Three-spin clusters in a Heisenberg magnet on an infinite kagome strip

Site i has spin sᵢ and spin vector Sᵢ (ħ = 1). H is the sum of h over all shifts of the site numbers by multiples of 5. Enclose the ground-state energy per cell, e₀, for
  (a) h = S₁·S₂ + 4S₁·S₃ + S₂·S₃ + S₂·S₆ + 4S₃·S₄ + S₃·S₅ + S₄·S₅ + S₅·S₉, with all spins 1/2
  (b) h = 4S₁·S₂ + 4S₁·S₃ + 4S₂·S₃ + S₂·S₆ + 4S₃·S₄ + 4S₃·S₅ + 4S₄·S₅ + S₅·S₉, with all spins 1/2
  (c) h = 4S₁·S₂ + S₁·S₃ + 2S₂·S₃ + S₂·S₆ + S₃·S₄ + 2S₃·S₅ + 4S₄·S₅ + S₅·S₉, with all spins 1/2

Bounds are rounded outwards (lower ones down, upper ones up). Percentages come from the rounded numbers as printed.

(a) Giving each term its own lowest eigenvalue, e₀ ≥ −21/2. On the doublets of three spins ½, the swaps 2Sᵢ·Sⱼ + ½ act as reflections in mirrors 60° apart. So a cluster with couplings u, v, w has the levels −(u + v + w)/4 ± R/2, with R² = u² + v² + w² − uv − uw − vw, and a quartet at (u + v + w)/4. Translates of a term count as the same term. Split h into these parts:
  S₁·S₂ + S₁·S₃ + S₂·S₃ has R² = 1 + 1 + 1 − 1 − 1 − 1 = 0, minimum −3/4
  2S₁·S₃ + 2S₃·S₄ has R² = 4 + 4 − 4 = 4, minimum −2
  S₂·S₆ + S₆·S₈ has R² = 1 + 1 − 1 = 1, minimum −1
  S₃·S₄ + S₃·S₅ + S₄·S₅ has R² = 0, minimum −3/4
  S₅·S₉ + S₈·S₉ has R² = 1, minimum −1
The shared terms add up: 1 + 2 + 1 = 4 for S₁·S₃; 2 + 1 + 1 = 4 for S₃·S₄. So e₀ ≥ −11/2 = −5.5.

For an upper bound, take the state, repeated every five sites, with
  S₁ + S₄ (spin 1) and S₃ coupled to spin 1/2 up, with scalar product −1 and ⟨S₁ᶻ⟩ = ⟨S₄ᶻ⟩ = 1/3, ⟨S₃ᶻ⟩ = −1/6
  S₂ᶻ = S₅ᶻ = −1/2
In a group of sites at its largest spin p, Sᵢ acts as sᵢ/p times the group's spin, and an inner bond gives sᵢsⱼ. The moments follow from a rule: if spins p and q are coupled to total spin S with Sᶻ = S, the first has the mean z component [S(S+1) + p(p+1) − q(q+1)]/(2S + 2). A bond between separate factors of the state gives ⟨Sᵢᶻ⟩⟨Sⱼᶻ⟩. This gives ⟨h⟩ = (1/3)·(−1/2) + 4·(−1/2) + (−1/2)·(−1/6) + (−1/2)·(1/3) + 4·(−1/2) + (−1/6)·(−1/2) + (1/3)·(−1/2) + (−1/2)·(1/3) = −9/2 = −4.5.

Hence −5.5 ≤ e₀ ≤ −4.5, a gap of 22% of the trial energy's depth below the spectrum's mean (at 0). A ring of 10 sites gives −4.864 (uncertified).

(b) Term by term, e₀ ≥ −39/2. Split h into these parts:
  (23/6)S₁·S₂ + (23/6)S₁·S₃ + (23/6)S₂·S₃ has R² = 529/36 + 529/36 + 529/36 − 529/36 − 529/36 − 529/36 = 0, minimum −23/8
  (1/6)S₁·S₂ + (1/3)S₂·S₆ has R² = 1/36 + 1/9 − 1/18 = 1/12, minimum −1/8 − √3/12
  (1/6)S₂·S₃ + (1/3)S₂·S₆ has R² = 1/12, minimum −1/8 − √3/12
  (1/3)S₂·S₆ + (1/6)S₆·S₈ has R² = 1/9 + 1/36 − 1/18 = 1/12, minimum −1/8 − √3/12
  (23/6)S₃·S₄ + (23/6)S₃·S₅ + (23/6)S₄·S₅ has R² = 0, minimum −23/8
  (1/6)S₃·S₅ + (1/3)S₅·S₉ has R² = 1/12, minimum −1/8 − √3/12
  (1/6)S₄·S₅ + (1/3)S₅·S₉ has R² = 1/12, minimum −1/8 − √3/12
  (1/3)S₅·S₉ + (1/6)S₈·S₉ has R² = 1/12, minimum −1/8 − √3/12
Here 23/6 + 1/6 = 4 for S₁·S₂, S₁·S₃, S₂·S₃, S₃·S₄, S₃·S₅, S₄·S₅; 1/3 + 1/3 + 1/3 = 1 for S₂·S₆, S₅·S₉. So e₀ ≥ −13/2 − √3/2 ≥ −7.3661.

For an upper bound, take the state, repeated every ten sites, with
  the singlets S₁·S₂ = S₃·S₄ = S₅·S₉ = S₆·S₇ = S₈·S₁₀ = −3/4
Two cells give e₀ ≤ [4·(−3/4) + 4·(−3/4) − 3/4 + 4·(−3/4) + 4·(−3/4)]/2 = −51/8 = −6.375.

Hence −7.3661 ≤ e₀ ≤ −6.375, a gap of 16% of the trial energy's depth below the spectrum's mean (at 0). A ring of 10 sites gives −6.662.

(c) Term by term, e₀ ≥ −12. Split h into these parts:
  (5/2)S₁·S₂ + S₁·S₃ + 2S₂·S₃ has R² = 25/4 + 1 + 4 − 5/2 − 5 − 2 = 7/4, minimum −11/8 − √7/4
  (3/2)S₁·S₂ + S₂·S₆ has R² = 9/4 + 1 − 3/2 = 7/4, minimum −5/8 − √7/4
  S₃·S₄ + 2S₃·S₅ + (5/2)S₄·S₅ has R² = 1 + 4 + 25/4 − 2 − 5/2 − 5 = 7/4, minimum −11/8 − √7/4
  (3/2)S₄·S₅ + S₅·S₉ has R² = 7/4, minimum −5/8 − √7/4
Here 5/2 + 3/2 = 4 for S₁·S₂, S₄·S₅. So e₀ ≥ −4 − √7 ≥ −6.6458.

For an upper bound, take the state, repeated every five sites, with
  the singlets S₁·S₂ = S₄·S₅ = −3/4
  S₃ᶻ = 1/2
This gives ⟨h⟩ = 4·(−3/4) + 4·(−3/4) = −6.

Hence −6.6458 ≤ e₀ ≤ −6, a gap of 11% of the trial energy's depth below the spectrum's mean (at 0). A ring of 10 sites gives −6.266.